Four electrons on a sphere around a monopole

Four electrons move on a continuous sphere of radius R = 2 bohr, pierced evenly by four flux quanta (all Landau levels, no Zeeman term). In units of R and ħ²/mR², and with kinetic momenta π, H = Σ½πᵢ² + ΣV over six pairs, with V = 2/r along the chord r. E is the lowest level with S = 0, L = 3.

Bounds are rounded outwards (lower ones down, upper ones up). Gaps come from the printed numbers.

Shells l = 2, 3, 4, 5, … have energies 1, 4, 8, 13, … This symmetry first occurs in the configuration (2)⁴, and has 1, 6, 9, 6, 9, 22, 6, … multiplets at kinetic energies 4, 7, 10, 11, 13, 14, 16, … So r ≤ 2 gives E ≥ 4 + 6 × 1 = 10.

In Legendre polynomials 1/r = ΣPₖ and r = 4/3 − (4/5)P₁ − (4/21)P₂ − (4/45)P₃ − (4/77)P₄ − … By exchange symmetry and angular momentum J, that state and the first of some other symmetries have these numbers of pairs.
pair | J | ⟨1/r⟩ = ⟨P₀⟩ + ⟨P₁⟩ + … | ⟨r⟩ | S = 0, L = 3 | S = 2, L = 2 | S = 1, L = 2 | S = 1, L = 4
(2)², antisymmetric | 1 | 1 − 5/9 + 1/7 + 0 − 1/189 = 110/189 | 520/297 | 3/2 | 9/5 | 9/5 | 11/10
(2)², antisymmetric | 3 | 1 + 0 − 8/49 − 5/196 − 1/1764 = 715/882 | 2210/1617 | 3/2 | 21/5 | 11/5 | 29/10
(2)², symmetric | 2 | 1 − 1/3 − 3/49 + 2/49 + 1/441 = 286/441 | 2600/1617 | 3/2 | 0 | 8/7 | 9/14
(2)², symmetric | 4 | 1 + 4/9 + 4/49 + 1/196 + 1/15876 ≈ 1.5312 | 0.96177 | 3/2 | 0 | 6/7 | 19/14
For S = 0, L = 3, first order is 4 + 2 × (0.8730 + 1.2160 + 0.9728 + 2.2968), so E ≤ 14.718. Bazley's V ≥ Π(ΠV⁻¹Π)⁻¹Π, with Π projecting on this configuration, puts 1/⟨r⟩ for ⟨1/r⟩, giving 4 + 2 × (0.8567 + 1.0975 + 0.9329 + 1.5596) ≈ 12.893, but the untouched levels start at 7, so only that much is proved.

Projecting V + c on all products under a kinetic cut leaves the others above cut − 6c. For example 1/(V + 1.8) ≈ 0.291 − 0.0976P₁ − 0.0502P₂ − 0.0302P₃ − … Against Rayleigh–Ritz there, relative to the Coulomb shift 9.67:
cut | multiplets | c | lower | upper | gap | time
10 | 7 | 0 | 10.000 | 13.971 | 41% | 30 ms
14 | 31 | 0 | 13.418 | 13.761 | 3.5% | 0.11 s
19 | 95 | 0.8 | 13.525 | 13.688 | 1.7% | 0.35 s
25 | 219 | 1.8 | 13.559 | 13.669 | 1.1% | 1.9 s
At the last cut c = 0 would give 13.536. Altogether 13.559 ≤ E ≤ 13.669. In the trial state's main configurations, the projected (and trial) state has weight 0.859 (0.825) in (2)⁴, 0.118 (0.142) in (2)³(3), 0.015 (0.020) in (2)²(3)², 0.003 (0.005) in (2)³(4) and 0.003 (0.005) in (2)²(3)(4), and its pairs average P₁ ≈ −0.181 (−0.186), P₂ ≈ −0.060 (−0.069) and P₃ ≈ 0.007 (0.004).

The same method encloses those other symmetries' lowest levels.
symmetry | first in | first order | lowest level | against E
S = 2, L = 2 | (2)⁴ | 4 + 2 × (1.0476 + 3.4048) ≈ 12.905 | [12.711, 12.730] | 0.829 to 0.958 below
S = 1, L = 2 | (2)⁴ | 4 + 2 × (1.0476 + 1.7834 + 0.7412 + 1.3125) ≈ 13.769 | [13.031, 13.126] | 0.433 to 0.638 below
S = 1, L = 4 | (2)⁴ | 4 + 2 × (0.6402 + 2.3509 + 0.4169 + 2.0781) ≈ 14.972 | [13.79, 13.94] | 0.121 to 0.381 above